Weighted cluster bounds for the extended Hubbard model of polypentalene ladder

An infinite chain of C3H units is modelled by one π orbital on each of the sites A, B, C (carbon). Each cell's bonds, with the far end's cell offset in brackets, are of three types:
  α: A–C, C–B(1), with t = 2.4
  β: B–A(1), with t = 2.4
  γ: A–B, with t = 2.2
Coordination numbers are 3 for A and B, and 2 for C.

  H = Σ_bonds [−t T_ij + V q_i q_j] + Σ_sites (U/2) q_i²,

with T_ij = Σ_σ (c†_iσ c_jσ + h.c.) and q_i = n_i − 1. Here V = 4 and U = 10. Energies are in eV. There is n = 1 electron per site, and e is the ground-state energy per site. How well do clusters of 2 to 8 sites bound e from below?

Bounds are rounded outwards (lower ones down, upper ones up), and levels are rounded down unless marked “about”. Unless stated otherwise, gaps and percentages come from the printed numbers.

Single bonds. Sharing each site's terms equally among its bonds writes H as a sum of two-site operators h.
  α, 2 per cell (1 = A, 2 = C): h = −2.4 T_12 + 4 q_1 q_2 + (5/3) q_1² + 2.5 q_2². With N = 0 to 4 electrons the lowest levels are 49/6, −0.3526, −4.7174, −0.3526 and 49/6.
  β, 1 per cell (1 = B, 2 = A): h = −2.4 T_12 + 4 q_1 q_2 + (5/3)(q_1² + q_2²). The levels are 22/3, −11/15, −5.1449, −11/15 and 22/3.
  γ, 1 per cell (1 = A, 2 = B): h = −2.2 T_12 + 4 q_1 q_2 + (5/3)(q_1² + q_2²). The levels are 22/3, −8/15, −4.7460, −8/15 and 22/3.
The minima add, so e ≥ [2 × (−4.7174) − 5.1449 − 4.746]/3 = −6.4419.

Upper bounds come from trial states. Uncorrelated sites, filled at random so as to minimize just the on-site terms, have energy 0. A Hartree–Fock state in a quadrupled cell (local spins up to 0.30, hardly any net spin) gives e ≤ −1.7561. Matrix-product states of bond dimension 16, 40 and 100 give e ≤ −1.8808, −1.9587 and −1.9880. A gap is the distance from a lower bound to −1.9880, relative to the energy 1.9880 gained over the uncorrelated sites.

Anderson's clusters. Averaging a ground state over the lattice's symmetries keeps its energy and gives equivalent terms equal means. The equivalent sites are A ~ B. So if a cluster operator h has the same total coefficient, for each type of term, as one cell of H − μ Σ q_i, then 3e = ⟨h⟩, which is at least the lowest level λ of h over all sectors of particle number and Sᶻ. Each bound has its own best μ, and a cluster's means refer to a mixture of the lowest states of h with the right density. Several clusters (I, II, …) may share h, and then their λ add. In equal sharing, each of them counts once for every symmetric copy that it has per cell. The table gives the lower bound on e when each total is shared equally, and when the shares are optimized. Sites are named by position, so B1 is site B of cell 1.
row | sites | shape | bonds | largest sector | equal weights | optimized | gap | seconds
(a) | B0 A1 C1; A0 B0 C0 | path; path | 1α 1β; 1α 1γ | 9 | −3.8494 | −3.6296 | 83% | 0.2
(b) | A0 B0 C0 A1 | path | 1α 1β 1γ | 36 | −4.5678 | −4.5395 | 128% | <0.1
(c) | B0 A1 B1 C1 | star | 1α 1β 1γ | 36 | −3.5347 | −2.9254 | 47% | 0.1
(d) | A0 B0 C0 A1 B1 | 5-ring | 2α 1β 2γ | 100 | −3.2190 | −3.1247 | 57% | 0.1
(e) | A0 C0 A1 B1 A2 | tree | 2α 1β 1γ | 100 | −3.3037 | −2.6683 | 34% | 0.2
(f) | A0 B0 C0 A1 B1 C1 | 5-ring, one dangling site | 3α 1β 2γ | 400 | −2.9104 | −2.5439 | 28% | 0.7
(g) | B0 C0 A1 B1 C1 A2 | tree | 2α 2β 1γ | 400 | −3.3911 | −2.8388 | 43% | 0.3
(h) | C0 A1 B1 C1 A2 B2 C2 | 5-ring, two dangling sites | 4α 1β 2γ | 1225 | −2.6937 | −2.4906 | 25% | 0.9
(i) | A0 B0 C0 A1 B1 C1 A2 B2 | two 5-rings | 4α 2β 3γ | 4900 | −2.7107 | −2.3764 | 20% | 10
With equal weights (b), (g) and (i) each lose to some smaller cluster. Optimized, (e) with 5 sites beats every equal-weight row. At equal size, optimized (e) beats (d) despite having fewer bonds.

Number the sites as listed, from 1. Row (a) has bonds α 23, β 12 in I and α 13, γ 12 in II. Its optimized weights, at μ = 0, round to
  h on I = −2.47 T_23 − 2.4 T_12 − 0.05 q_1² + 5.11 q_2² + 2.61 q_3² + 4.19 q_2 q_3 + 4 q_1 q_2.
  h on II = −2.33 T_13 − 2.2 T_12 + 4.89 q_1² + 0.05 q_2² + 2.39 q_3² + 3.81 q_1 q_3 + 4 q_1 q_2.
With 0, 1, 2, … electrons the lowest levels are about 15.86, 1.24, −5.659, −5.657, −5.659, 1.24, 15.86 on I; 15.14, 1.24, −5.231, −5.231, −5.231, 1.24, 15.14 on II. The proved minima give e ≥ [−5.6593 − 5.2311]/3 ≥ −3.6302. A separate certificate, not shown, has less rounded coefficients, and its own minima over all particle numbers give −3.6296.

Row (e) has bonds α 12 24, β 45, γ 34. Its optimized weights, at μ = 0, round to
  h = −0.96 T_12 − 3.84 T_24 − 2.4 T_45 − 2.2 T_34 + 0.32 q_1² + 1.05 q_3² + 7.48 q_4² + 1.15 q_5² + 5 q_2² + 1.45 q_1 q_2 + 6.55 q_2 q_4 + 4 q_4 q_5 + 4 q_3 q_4.
The levels are about 31.00, 7.06, −5.47, −7.08, −8.005, −8.005, −8.005, −7.08, −5.47, 7.06, 31.00. The proved minimum gives e ≥ −8.0050/3 ≥ −2.6684. A separate certificate with less rounded coefficients gives −2.6683.

Row (f) has bonds α 13 35 46, β 24, γ 12 45. Its optimized weights, at μ = −0.15, round to
  h = −1.19 T_13 − 1.22 T_35 − 2.39 T_46 − 2.4 T_24 − 0.39 T_12 − 1.81 T_45 + 0.76 q_1² + 1.11 q_2² + 7.17 q_4² + 0.96 q_5² + 3.91 q_3² + 1.09 q_6² + 2.36 q_1 q_3 + 2.18 q_3 q_5 + 3.46 q_4 q_6 + 4 q_2 q_4 + 0.8 q_1 q_2 + 3.2 q_4 q_5 + 0.16 q_1 + 0.24 q_2 − 0.23 q_4 + 0.13 q_5 + 0.45 q_3 − 0.3 q_6.
The levels are about 30.55, 11.41, 2.57, −4.86, −7.625, −7.630, −7.634, −7.634, −7.54, −4.21, 3.24, 12.73, 31.45. The proved minimum gives e ≥ −7.6341/3 = −2.5447. A separate certificate with less rounded coefficients gives −2.5439.

Row (h) has bonds α 13 24 46 57, β 35, γ 23 56. In its certificate, at μ = 0.19, h is the sum over rows of the coefficient times the average of the operators.
operators | equal share | mean at equal shares (uncertified) | optimized coefficient, rounded
T_ij on α bonds, total −4.8:
  T_13, T_57 | 1/2 | 1.10 | −2.46
  T_24, T_46 | 1/2 | 1.26 | −2.34
q_i² on A and B, total 10:
  q_2², q_6² | 1/2 | 0.25 | 1.47
  q_3², q_5² | 1/2 | 0.47 | 8.53
q_i² on C, total 5:
  q_1², q_7² | 2/3 | 0.25 | 1.33
  q_4² | 1/3 | 0.38 | 3.67
q_i q_j on α bonds, total 8:
  q_1 q_3, q_5 q_7 | 1/2 | −0.18 | 3.28
  q_2 q_4, q_4 q_6 | 1/2 | −0.19 | 4.72
q_i on A and B, total −0.38:
  q_2, q_6 | 1/2 | −0.01 | 0.36
  q_3, q_5 | 1/2 | 0.01 | −0.74
q_i on C, total −0.19:
  q_1, q_7 | 2/3 | −0.01 | −0.63
  q_4 | 1/3 | 0.03 | 0.44
The terms that leave no choice add −2.4 T_35 − 2.2(T_23 + T_56)/2 + 4 q_3 q_5 + 4(q_2 q_3 + q_5 q_6)/2.
The levels are about 31.57, 16.65, 6.97, −1.20, −4.09, −6.08, −7.467, −7.472, −7.473, −6.83, −5.56, −1.78, 6.84, 16.24, 30.43. The proved minimum gives e ≥ −7.4735/3 ≥ −2.4912. A separate certificate with less rounded coefficients gives −2.4906. Equal weights let ⟨q_3²⟩ exceed ⟨q_2²⟩ by 0.22, and the optimum brings both to about 0.40.

Reweighting (h) gains 0.2031, or 29% of its gap at equal weights. By the unrounded bounds of separate runs, reweighting only q_i² gives 94% of that gain, only T_ij gives 3%, only q_i gives 1% and only q_i q_j gives under 1%. Reweighting all but q_i² gives 6%, all but T_ij gives over 99%, all but q_i gives 95% and all but q_i q_j gives 99%.

The gap 0.5026 of (h) splits among the terms of H by the difference of their uncertified means:
term | coefficient per site | mean in the bound | in the best trial state | part of the gap
T_ij on α bonds | −1.6 | 1.2752 | 1.0874 | 0.3005
T_ij on β bonds | −0.8 | 1.1601 | 0.9571 | 0.1624
T_ij on γ bonds | −11/15 | 0.6547 | 0.6279 | 0.0197
q_i² on A and B | 10/3 | 0.3995 | 0.3526 | −0.1563
q_i² on C | 5/3 | 0.3798 | 0.3195 | −0.1005
q_i q_j on α bonds | 8/3 | −0.2142 | −0.1562 | 0.1547
q_i q_j on β bonds | 4/3 | −0.2086 | −0.1402 | 0.0912
q_i q_j on γ bonds | 4/3 | −0.1181 | −0.0949 | 0.0309

Result: −2.3764 ≤ e ≤ −1.9880 eV, a gap of 20%. The lower bound comes from row (i), by a separate certificate that is not shown. The best mean-field energy found, −1.7561, is too high by 0.2319 to 0.6203.